Weighted clusters for the spin-1 bilinear-biquadratic model on the triangle-decorated tungsten carbide net, J = (1, 1), b = −0.5

Spins 1 sit on the infinite tungsten carbide net with an extra site joined to both ends of every bond. Its 3D cell has eight sites (A1, A2, B1 to B6), and A2(−1,0,0) is A2 shifted by (−1,0,0) cells. Each cell's 18 bonds form two symmetry classes:
class 1, J₁ = 1: A1–A2, A1–A2(−1,0,0), A1–A2(0,1,0), A1–A2(0,0,1), A1–A2(−1,0,1), A1–A2(0,1,1) (original bonds, making a connected net)
class 2, J₂ = 1: A1–B1, A1–B2, A1–B3, A1–B4, A1–B5(0,1,1), A1–B6(−1,0,0), A2–B1, A2–B2(0,0,−1), A2–B3(1,0,−1), A2–B4(0,−1,0), A2–B5, A2–B6 (making a connected net)
H = Σ J [Sᵢ·Sⱼ + b (Sᵢ·Sⱼ)²] counts each bond once, with b = −0.5 and ħ = 1. Bound the ground-state energy per site, e.

Bounds are rounded outwards (lower ones down, upper ones up), and a tiny safety margin can shift even round values. Gaps and percentages come from the printed numbers.

Let c₁, c₂ be the means of ⟨S·S⟩ over each class and q₁, q₂ those of ⟨(S·S)²⟩ over each class. Then e = 0.75 c₁ + 1.5 c₂ − 0.375 q₁ − 0.75 q₂. One bond has S·S = −2, −1, 1 at total spin 0, 1, 2, with levels −4, −1.5, 0.5. Term by term, e ≥ −(9/4) × 4 = −9.0000.

Any state bounds e from above. These repeat a unit along the given cell vectors, perhaps with commuting or disjoint gates on top, so that interval arithmetic can evaluate them on the infinite lattice.
optimized unit | repeated by | e ≤
eight unentangled spins | (1,0,0) (0,1,0) (0,0,1) | −2.925 + 10⁻⁶
one 8-site cluster | (1,0,0) (0,1,0) (0,0,1) | −3.1412
one 8-site cluster joined by two 3-site gates | (1,0,0) (0,1,0) (0,0,1) | −3.2721

For Anderson's cluster bound, spread one cell's total couplings, 6 for c₁, 12 for c₂, −3 for q₁ and −6 for q₂, over the matching terms in a cluster, to make an operator W. Averaged over its symmetry copies, ⟨W⟩ = 8e in the ground state, so e ≥ λ/8 for its lowest eigenvalue λ. The weights can be tuned, and other terms added with weights that cancel over equivalent places, since neither changes that average. These are six of 44 clusters tried with tuned weights, each the best trade-off of bound and simplicity in its size range, except IV, picked as a weaker contrast:
I, B1 with its two neighbours: B1, A1, A2
II, A1 with four of its twelve neighbours: A1, B1, A2, B2, A2(0,0,1)
III, A1 with six of its twelve neighbours: A1, B1, A2, B2, A2(0,0,1), B4, B6(−1,0,0)
IV, a class-2 bond with five of its eleven neighbours: A1, B1, A2, B4, B6(−1,0,0), A2(−1,0,0), A2(0,1,0)
V, A1 with seven of its twelve neighbours: A1, B1, A2, B2, B3, B5(0,1,1), A2(−1,0,1), A2(0,1,1)
VI, A1 with eight of its twelve neighbours: A1, B1, A2, B2, A2(0,0,1), B4, B6(−1,0,0), A2(−1,0,0), A2(0,1,0)

The table has certified lower bounds on e, with the number of free weights in brackets. The gap is from a row's best bound to the best trial state's energy, relative to 1.7721, that state's depth below the infinite-temperature energy −1.5.
cluster | sites | bonds by class | equal weights | tuned weights | added pair terms | added four-site terms | gap | seconds
I | 3 | 1+2 | −4.5001 | none free | none free | not run | 69% | <0.1
II | 5 | 2+4 | −4.3814 | −4.2473 (2) | none free | none free | 55% | 0.2
III | 7 | 2+6 | −4.4618 | −3.8520 (10) | −3.8323 (14) | −3.8318 (21) | 32% | 1
IV | 7 | 3+6 | −4.3240 | −3.8681 (2) | none free | none free | 34% | 0.3
V | 8 | 3+7 | −4.4618 | −3.7336 (10) | −3.7226 (16) | −3.7158 (28) | 25% | 3
VI | 9 | 4+8 | −4.2882 | −3.6642 (14) | −3.6642 (26) | not run | 22% | 5
On VI, tuned weights close 61% of the gap from −4.2882 and added pair terms none.

Number the sites of VI from 1 to 9. Each row's terms share its weight evenly.
for | terms | equal weight | mean in a ground state of that W | tuned weight
c₁ | 1–3 | 1.5 | −0.195 | 1.49
c₁ | 1–5 | 1.5 | −0.195 | 1.51
c₁ | 1–8, 1–9 | 3 | −0.195 | 3
c₂ | 1–2 | 1.5 | −0.195 | 1.64
c₂ | 1–4 | 1.5 | −0.195 | 1.64
c₂ | 1–6, 1–7 | 3 | −0.195 | 3.28
c₂ | 2–3 | 1.5 | −1.592 | 1.36
c₂ | 4–5 | 1.5 | −1.592 | 1.36
c₂ | 6–9, 7–8 | 3 | −1.592 | 2.72
q₁ | 1–3 | −0.75 | 1.939 | −0.75
q₁ | 1–5 | −0.75 | 1.939 | −0.75
q₁ | 1–8, 1–9 | −1.5 | 1.939 | −1.5
q₂ | 1–2 | −0.75 | 1.939 | −1.66
q₂ | 1–4 | −0.75 | 1.939 | −1.67
q₂ | 1–6, 1–7 | −1.5 | 1.939 | −3.32
q₂ | 2–3 | −0.75 | 3.592 | 0.16
q₂ | 4–5 | −0.75 | 3.592 | 0.16
q₂ | 6–9, 7–8 | −1.5 | 3.592 | 0.33
Equal weights let c₂ be −1.592 on 6–9 but −0.195 on the equivalent 1–6. Tuning gives these two terms the weights 1.4 and 1.6, and both means become −0.813 in a mixture of the tuned W's lowest states. For total Sᶻ = 0, 1, 2, 3, 4, W's lowest levels are −29.3205, −29.3205, −29.3076, −29.3076, −29.3076, and no other sector goes below the least of them. With these rounded weights, interval Cholesky factorization proves W ≥ −29.3206, so e ≥ −3.6651. The table's −3.6642 comes from a separate certificate, with the weights tuned to seven decimals.

The best lower bound is the table's entry for VI with tuned weights, whose certificate isn't printed. So −3.6642 ≤ e ≤ −3.2721, which is 0.3471 to 0.7392 below the unentangled state's −2.925.
uncertified mean | optimum of cluster VI | best trial state | difference × coefficient in e
c₁ | −0.1593 | 0.3977 | 0.4178
c₂ | −0.8130 | −0.9839 | −0.2564
q₁ | 1.6330 | 1.1801 | 0.1698
q₂ | 2.2836 | 2.2027 | 0.0607
The last column adds up to 0.3919, which differs from cluster VI's gap of 0.3921 owing to rounding.

Retuning cluster V, without added terms, at other values of b gives these bounds, beside its uncertified means:
b | e ≥ | c₁ | c₂ | q₁ | q₂
−1.1 | −6.6329 | −0.29 | −0.68 | 1.90 | 2.33
−0.9 | −5.6548 | −0.29 | −0.70 | 1.86 | 2.31
−0.7 | −4.6869 | −0.30 | −0.73 | 1.83 | 2.29
−0.3 | −2.8068 | −0.31 | −0.82 | 1.71 | 2.15
−0.1 | −1.9554 | −0.37 | −0.85 | 1.54 | 1.89
0.3 | −0.5373 | −0.50 | −0.77 | 1.40 | 1.50
Used as a trial state at another b, the original ground state has energy e + (0.75 q₁ + 1.5 q₂)(b + 0.5), which can't be below that row's bound. Since e ≤ −3.2721, b = 0.3 gives 0.75 q₁ + 1.5 q₂ ≥ (−0.5373 + 3.2721)/0.8 ≥ 3.418 and b = −1.1 gives 0.75 q₁ + 1.5 q₂ ≤ (−6.6329 + 3.2721)/(−0.6) ≤ 5.602.